Weighted Anderson clusters for a spin-½ Heisenberg strip with four sites, one square and two pendant spins per cell

Each cell n ∈ ℤ has spins aₙ, bₙ, cₙ and dₙ of length ½ (ħ = 1), and

H = Σₙ [0.75 (aₙ·bₙ + cₙ·dₙ) + bₙ·cₙ + bₙ·bₙ₊₁ + cₙ·cₙ₊₁].

Bound the ground-state energy per cell, e, by sharing each coupling among its copies in a finite cluster, equally and then optimally.

Gaps and percentage ranges come from the printed, rounded bounds, and the ranges are rounded outwards (lower ends down, upper ends up).

If the translates of K add up to H, then e is at least K's lowest level. All bounds are verified and rounded outwards. On the consecutive sites b₁, c₁, d₁, a₂, b₂, c₂ (written b₁…c₂), equal shares give

K = (3/4) (a₂·b₂ + c₁·d₁) + (1/2) (b₁·c₁ + b₂·c₂) + b₁·b₂ + c₁·c₂.

The sectors of K begin at −1.751 for total spin 0 (5 multiplets), −1.9141 for 1 (9), −0.650 for 2 (5) and 1.125 for 3 (1). So e ≥ −1.915.

On b₁…b₃, equal shares give

K = (3/8) (a₂·b₂ + a₃·b₃ + c₁·d₁ + c₂·d₂) + (1/2) (b₁·c₁ + b₂·c₂ + b₁·b₂ + b₂·b₃) + c₁·c₂.

The sectors of K begin at −1.8404 for total spin ½ (42 multiplets), −1.721 for 3/2 (48), −1.421 for 5/2 (27), −0.460 for 7/2 (8) and 1.125 for 9/2 (1). So e ≥ −1.841.

The lowest multiplet has ⟨a₂·b₂⟩ = −0.39 and ⟨a₃·b₃⟩ = −0.66; ⟨c₁·d₁⟩ = −0.32 and ⟨c₂·d₂⟩ = −0.39; ⟨b₁·c₁⟩ = −0.35 and ⟨b₂·c₂⟩ = −0.27; ⟨b₁·b₂⟩ = −0.45 and ⟨b₂·b₃⟩ = −0.26. To first order, moving part of a positive coupling to a copy with a higher mean raises the level. Optimizing and rounding gives

K = 0.7 a₂·b₂ + 0.05 a₃·b₃ + 0.4 c₁·d₁ + 0.35 c₂·d₂ + 0.2 b₁·c₁ + 0.8 b₂·c₂ + 0.5 b₁·b₂ + 0.5 b₂·b₃ + c₁·c₂.

The sectors of K begin at −1.773 for total spin ½, −1.740 for 3/2, −1.616 for 5/2, −0.671 for 7/2 and 1.125 for 9/2. So e ≥ −1.773. This cluster's −1.772 in the table below uses the shares before rounding.

Matrix-product states of bond dimension χ give e ≤ −1.394 (χ = 2), −1.548 (χ = 4), −1.569 (χ = 8), −1.578 (χ = 16), −1.582 (χ = 32) and −1.583 (χ = 48). For 12 of the 27 clusters tried, picked by their results, the table has the lower bound with equal shares, that level's total spin, and the bound with optimized shares. A gap is the distance to −1.583 as a fraction of |e| ≈ 1.583.

cluster | spins | states | equal shares | total spin | gap | optimized | gap | time
b₁…c₂ | 6 | 64 | −1.915 | 1 | 21% | −1.915 | 21% | 0.01 s
a₁…c₂ | 7 | 128 | −1.910 | ½ | 21% | −1.900 | 20% | 0.02 s
a₁…d₂ | 8 | 256 | −1.890 | 0 | 19% | −1.890 | 19% | 0.02 s
b₁…b₃ | 9 | 512 | −1.841 | ½ | 16% | −1.772 | 12% | 0.07 s
a₁…b₃ | 10 | 1024 | −1.809 | 0 | 14% | −1.768 | 12% | 0.2 s
b₁…c₃ | 10 | 1024 | −1.770 | 0 | 12% | −1.690 | 6.8% | 0.2 s
c₁…d₃ | 10 | 1024 | −1.809 | 0 | 14% | −1.768 | 12% | 0.2 s
d₁…a₄ | 10 | 1024 | −1.890 | degenerate | 19% | −1.890 | 19% | 0.02 s
a₁…c₃ | 11 | 2048 | −1.734 | ½ | 9.5% | −1.672 | 5.6% | 0.3 s
a₁…d₃ | 12 | 4096 | −1.714 | 0 | 8.3% | −1.667 | 5.3% | 0.5 s
b₁…b₄ | 13 | 8192 | −1.726 | ½ | 9.0% | −1.655 | 4.5% | 0.6 s
b₁…c₄ | 14 | 16384 | −1.694 | 1 | 7.0% | −1.635 | 3.3% | 2 s

So −1.635 ≤ e ≤ −1.583. The lower bound comes from the row b₁…c₄, whose shares are listed below. Optimized, b₁…c₃ already beats the −1.694 of 14 spins with equal shares. The cluster d₁…a₄, which cuts c₁·d₁, b₁·b₂, c₁·c₂ on the left and a₄·b₄, b₃·b₄, c₃·c₄ on the right, leaves an optimized gap of 0.307, which is 2.9 times the 0.107 of b₁…c₃, which cuts a₁·b₁, b₀·b₁, c₀·c₁ on the left and c₃·d₃, b₃·b₄, c₃·c₄ on the right. On a₁…c₃ optimizing gains 0.062. With the rest kept equal, reweighting aₙ·bₙ and cₙ·dₙ alone recovers 26% of the unrounded gain; bₙ·cₙ, bₙ·bₙ₊₁ and cₙ·cₙ₊₁ alone, 40% (separate gains need not add up).

On b₁…c₄, the rounded shares below, listed from left to right, prove e ≥ −1.635. At the optimum, some state of the lowest level gives all copies of a term one mean. The means are uncertified.

term | copies' means at equal shares | new shares | common mean at the optimum | trial state
aₙ·bₙ | −0.40, −0.49, −0.50 | 0.32, 0.36, 0.07 | −0.450 | −0.470
cₙ·dₙ | −0.50, −0.49, −0.40 | 0.07, 0.36, 0.32 | −0.450 | −0.470
bₙ·cₙ | −0.35, −0.25, −0.25, −0.35 | 0.03, 0.47, 0.47, 0.03 | −0.313 | −0.312
bₙ·bₙ₊₁ | −0.44, −0.27, −0.32 | 0.21, 0.5, 0.29 | −0.323 | −0.284
cₙ·cₙ₊₁ | −0.32, −0.27, −0.44 | 0.29, 0.5, 0.21 | −0.323 | −0.284

The classical energy is −1.125, so fluctuations deepen it by 40.7 to 45.4%. Linear spin-wave theory gives −1.5386, above [−1.635, −1.583].

With coupling J on bₙ·cₙ, bₙ·bₙ₊₁ and cₙ·cₙ₊₁, the cluster b₁…b₃ has these rounded best shares. The upper bounds use χ ≤ 16.

J | equal-share bound | shares of aₙ·bₙ | cₙ·dₙ | bₙ·cₙ | bₙ·bₙ₊₁ | e ≥ | e ≤
0.25 | −1.171 | 0.7, 0.05 | 0.2, 0.55 | 0.05, 0.2 | 0.1, 0.15 | −1.163 | −1.150
0.5 | −1.323 | 0.7, 0.05 | 0.3, 0.45 | 0.1, 0.4 | 0.2, 0.3 | −1.289 | −1.234
1.5 | −2.465 | 0.75, 0 | 0.5, 0.25 | 0.5, 1 | 0.75, 0.75 | −2.379 | −2.063
2 | −3.123 | 0.75, 0 | 0.5, 0.25 | 0.5, 1.5 | 1, 1 | −3.024 | −2.587